Band bottom of a square array of dots and antidots with plane group p4

A particle in the infinite continuum has H = −∇²/(4π²) + V. The cell is spanned by perpendicular vectors of length 1. With centres in fractional coordinates, V = −8 in a disc of radius 0.15 centred at (1/2, 1/2); V = 8 in discs of radius 0.07 centred at (0.1, 1/4), (1/4, 0.9), (3/4, 0.1) and (0.9, 3/4); and V = 0 elsewhere. Bound its least energy E₀.

Bounds are rounded outwards (lower ones down, upper ones up), and each term in a sum's upper bound is rounded up. Percentage widths come from the printed numbers.

The discs fill f = π×0.15² ≈ 0.070686 and 4×π×0.07² ≈ 0.061575 of the cell. So ⟨V⟩ ≈ −0.073, its variance is σ² ≈ 8.459, and −8 ≤ E₀ ≤ −0.07. Wave vectors are listed in the reciprocal basis, so exp(2πi G·r) is periodic for integers G = (h, j), and |G|² = h² + j². The ground state is periodic, and every wave but the constant has kinetic energy t = |G|² ≥ 1. Temple's bound fails, since 1 − 8 doesn't exceed ⟨V⟩. Capping all those t at 1 lowers H to 1 + V minus the projector on the constant. So E is a lower bound if 1 + V − E is positive, with harmonic mean at least 1. At E = −7.08 that mean is 1/(0.070686/0.08 + 0.061575/16.08 + 0.867739/8.08) ≈ 1.005.

The Fourier coefficients are V(G) = Σ V f F S, where F = 2J₁(x)/x at x = 2π|G| × radius, and S is the mean of exp(−2πi G·r) over the centres. Let w sum |V(G)|² over a set of equivalent G, so that by Parseval the w total σ². Off the constant, H ≥ t − 8, so by the Schur complement any E below −7 with Σ w/(t − 8 − E) ≤ ⟨V⟩ − E is a lower bound. Try E = −7.34, with F and w calculated from unrounded values:

G | count | t | x | F | S | w | w/(t − 0.66) ≤
(1, 0) | 4 | 1 | 0.94, 0.44 | 0.893, 0.976 | −1, 0.405 | 1.957 | 5.756
(1, 1) | 4 | 2 | 1.33, 0.62 | 0.794, 0.952 | 1, 0 | 0.8059 | 0.602
(2, 0) | 4 | 4 | 1.88, 0.88 | 0.617, 0.906 | 1, −0.345 | 1.013 | 0.304
(2, 1) | 4 | 5 | 2.11, 0.98 | 0.539, 0.884 | −1, −0.880 | 0.0247 | 0.006
(1, 2) | 4 | 5 | 2.11, 0.98 | 0.539, 0.884 | −1, 0.071 | 0.4502 | 0.104
(2, 2) | 4 | 8 | 2.67, 1.24 | 0.339, 0.819 | 1, −0.309 | 0.400 | 0.055
(3, 0) | 4 | 9 | 2.83, 1.32 | 0.283, 0.798 | −1, −0.155 | 0.0396 | 0.005
(3, 1) | 4 | 10 | 2.98, 1.39 | 0.232, 0.777 | 1, −0.769 | 0.7255 | 0.078
(1, 3) | 4 | 10 | 2.98, 1.39 | 0.232, 0.777 | 1, 0.769 | 0.106 | 0.012

The remaining 2.937, or 35% of σ², has t ≥ 13 and adds at most 0.239. The total, 7.161, is under ⟨V⟩ − E ≥ 7.267, so E₀ ≥ −7.34, which is worse than −7.08.

Now keep all waves below t = Λ, and write [g] for a function's matrix in them. Schur's bound subtracts ([V²] − [V]²)/(Λ − 8 − E) from [V]. Capping the kinetic energy at Λ replaces [V] by [1/(Λ + V − E)]⁻¹ − Λ + E, since a positive g is at least [1/g]⁻¹. Either way, E is a lower bound if t plus that matrix has no eigenvalue below E.

waves | Λ | Ritz (upper) | Schur | capped | width/(⟨V⟩ − E₀) | time
1 | 1 | −0.07 | −8.06 | −7.08 | 151% | 5 ms
9 | 4 | −2.71 | −7.40 | −5.61 | 62% | 6 ms
21 | 8 | −4.10 | −5.93 | −5.05 | 20% | 7 ms
69 | 25 | −4.68 | −4.81 | −4.79 | 2.4% | 14 ms
193 | 64 | −4.712 | −4.738 | −4.736 | 0.52% | 61 ms
593 | 193 | −4.7187 | −4.7233 | −4.7232 | 0.097% | 0.7 s

So −4.7232 ≤ E₀ ≤ −4.7187. From 69 waves on, the width falls about as Λ^−1.6. The Ritz state has kinetic energy 2.2, and 86% and 0.0011% of its weight in the two sets of discs, which fill 7.1% and 6.2%.

Second-order perturbation theory has Σw/t ≈ 1.957 + 0.403 + 0.253 + 0.005 + 0.090 + 0.050 + 0.004 + 0.073 + 0.011, plus at most 0.226. Its energy, in [−3.15, −2.91], is provably too high.

At other strengths:

V scaled by | ⟨V⟩ | capped, one wave | E₀ from 193 waves
−1 | 0.07 | −7.07 | [−1.372, −1.331]
0.25 | −0.02 | −1.13 | [−0.349, −0.347]
1 | −0.07 | −7.08 | [−4.736, −4.712]
4 | −0.29 | −31.08 | [−27.52, −27.37]